Width of the third band of the optical superlattice 4 cos 8x + 2.5 cos 10x

An atom on the infinite line has H = −d²/dx² + V with V = 4 cos 8x + 2.5 cos 10x, of period π, in recoil units. Bound the width of band 3, counting the lowest as 1.

Bounds are rounded outwards (lower ones down, upper ones up). Percentages, and bounds on the width for this V, come from the printed numbers.

V is even, so by Floquet theory gap n lies between the levels aₙ and bₙ that grow out of cos nx and sin nx. Band 3 runs from max(a₂, b₂) to min(a₃, b₃), and bounding all four as below shows that these are a₂ and b₃. Subdividing the period proves V ≥ v = −6.12, against −6.5 from the amplitudes alone.

a₂ is the second level among 1, cos 2x, cos 4x, …, where
V × 1 = 4 cos 8x + 2.5 cos 10x
V cos 2x = 2 cos 6x + 1.25 cos 8x + 2 cos 10x + 1.25 cos 12x
V cos 4x = 2 cos 4x + 1.25 cos 6x + 2 cos 12x + 1.25 cos 14x
Twice the mean of f(H − E)g, for f and g up to cos 4x, is the matrix

  [−2E, 0, 0]
  [0, 4 − E, 0]
  [0, 0, 18 − E]

At E = 4.01 its pivots in Gaussian elimination (exact in sign) are −8.02, −0.0100 and 14.0. As two are negative, min–max gives a₂ < 4.01. On the omitted waves H − E ≥ q² + v − E, where q ≥ 6 is the wave number. So the Schur complement is at least the matrix minus Σ uuᵀ/(q² + v − E), with u each wave's column of couplings. For the lower bound take E = 3.76:

omitted | u | denominator
cos 6x | (0, 2, 1.25) | 36 − 6.12 − 3.76 = 26.12
cos 8x | (4, 1.25, 0) | 64 − 6.12 − 3.76 = 54.12
cos 10x | (2.5, 2, 0) | 100 − 6.12 − 3.76 = 90.12
cos 12x | (0, 1.25, 2) | 144 − 6.12 − 3.76 = 134.12
cos 14x | (0, 0, 1.25) | 196 − 6.12 − 3.76 = 186.12

The entries that change are
(1, 1): −7.52 − 16/54.12 − 6.25/90.12 ≈ −7.884991
(1, 2): 0 − 5/54.12 − 5/90.12 ≈ −0.147869
(2, 2): 0.24 − 4/26.12 − 1.5625/54.12 − 4/90.12 − 1.5625/134.12 ≈ 0.001954
(2, 3): 0 − 2.5/26.12 − 2.5/134.12 ≈ −0.114352
(3, 3): 14.24 − 1.5625/26.12 − 4/134.12 − 1.5625/186.12 ≈ 14.141961

The pivots become −7.88, 0.00473 and 11.4. As only one is negative, a₂ ≥ 3.76.

b₃ is the second level among sin x, sin 3x, sin 5x, …, where
V sin x = −2 sin 7x + 0.75 sin 9x + 1.25 sin 11x
V sin 3x = −2 sin 5x − 1.25 sin 7x + 2 sin 11x + 1.25 sin 13x
V sin 5x = −2 sin 3x − 1.25 sin 5x + 2 sin 13x + 1.25 sin 15x
Up to sin 5x the matrix is

  [1 − E, 0, 0]
  [0, 9 − E, −2]
  [0, −2, 23.75 − E]

At E = 8.74 its pivots are −7.74, 0.260 and −0.375. As two are negative, b₃ < 8.74. For the lower bound take E = 8.63:

omitted | u | denominator
sin 7x | (−2, −1.25, 0) | 49 − 6.12 − 8.63 = 34.25
sin 9x | (0.75, 0, 0) | 81 − 6.12 − 8.63 = 66.25
sin 11x | (1.25, 2, 0) | 121 − 6.12 − 8.63 = 106.25
sin 13x | (0, 1.25, 2) | 169 − 6.12 − 8.63 = 154.25
sin 15x | (0, 0, 1.25) | 225 − 6.12 − 8.63 = 210.25

The entries that change are
(1, 1): −7.63 − 4/34.25 − 0.5625/66.25 − 1.5625/106.25 ≈ −7.769985
(1, 2): 0 − 2.5/34.25 − 2.5/106.25 ≈ −0.096522
(2, 2): 0.37 − 1.5625/34.25 − 4/106.25 − 1.5625/154.25 ≈ 0.276603
(2, 3): −2 − 2.5/154.25 ≈ −2.016207
(3, 3): 15.12 − 4/154.25 − 1.5625/210.25 ≈ 15.086636

The pivots become −7.77, 0.278 and 0.454. As only one is negative, b₃ ≥ 8.63.

So 4.62 ≤ b₃ − a₂ ≤ 4.98. With other numbers of waves in each sector:

waves | a₂ | b₃ | uncertainty/width | time
2 | [3.76, 4.01] | [8.52, 9.01] | 15% | 7 ms
3 | [3.76, 4.01] | [8.638, 8.734] | 7.1% | 2 ms
4 | [3.792, 3.876] | [8.644, 8.697] | 2.8% | 6 ms
5 | [3.795, 3.851] | [8.644, 8.697] | 2.2% | 2 ms
6 | [3.798, 3.811] | [8.646, 8.662] | 0.60% | 7 ms
7 | [3.79861, 3.79876] | [8.64714, 8.64740] | 0.0085% | 7 ms
8 | [3.798612, 3.798687] | [8.647150, 8.647164] | 0.0018% | 2 ms
9 | [3.798613, 3.798633] | [8.6471509, 8.6471588] | 0.00058% | 7 ms

The width therefore lies in [4.8485179, 4.8485458], about 97% of the free value 9 − 4.

A band's Wannier function is centred on x = 0 if its two edges have the same parity, and on π/2 otherwise (Kohn, Zak). Certified with up to 24 waves, and rounded outwards:

band | bottom | top | centre
1 | a₀ ≥ −0.1581 | a₁ ≤ 0.7717 | 0
2 | b₁ ≥ 0.8961 | b₂ ≤ 3.7961 | 0
3 | a₂ ≥ 3.7986 | b₃ ≤ 8.6472 | π/2
4 | a₃ ≥ 8.6919 | b₄ ≤ 13.8902 | π/2
5 | a₄ ≥ 17.8768 | b₅ ≤ 23.9844 | π/2

Changing one amplitude:

amplitude of cos 10x | width of band 3
−2.5 | [4.84, 4.85]
0 | [4.88, 4.89]
1.25 | [4.86, 4.87]
2.5 | [4.84, 4.85]
5 | [4.78, 4.79]
7.5 | [4.69, 4.70]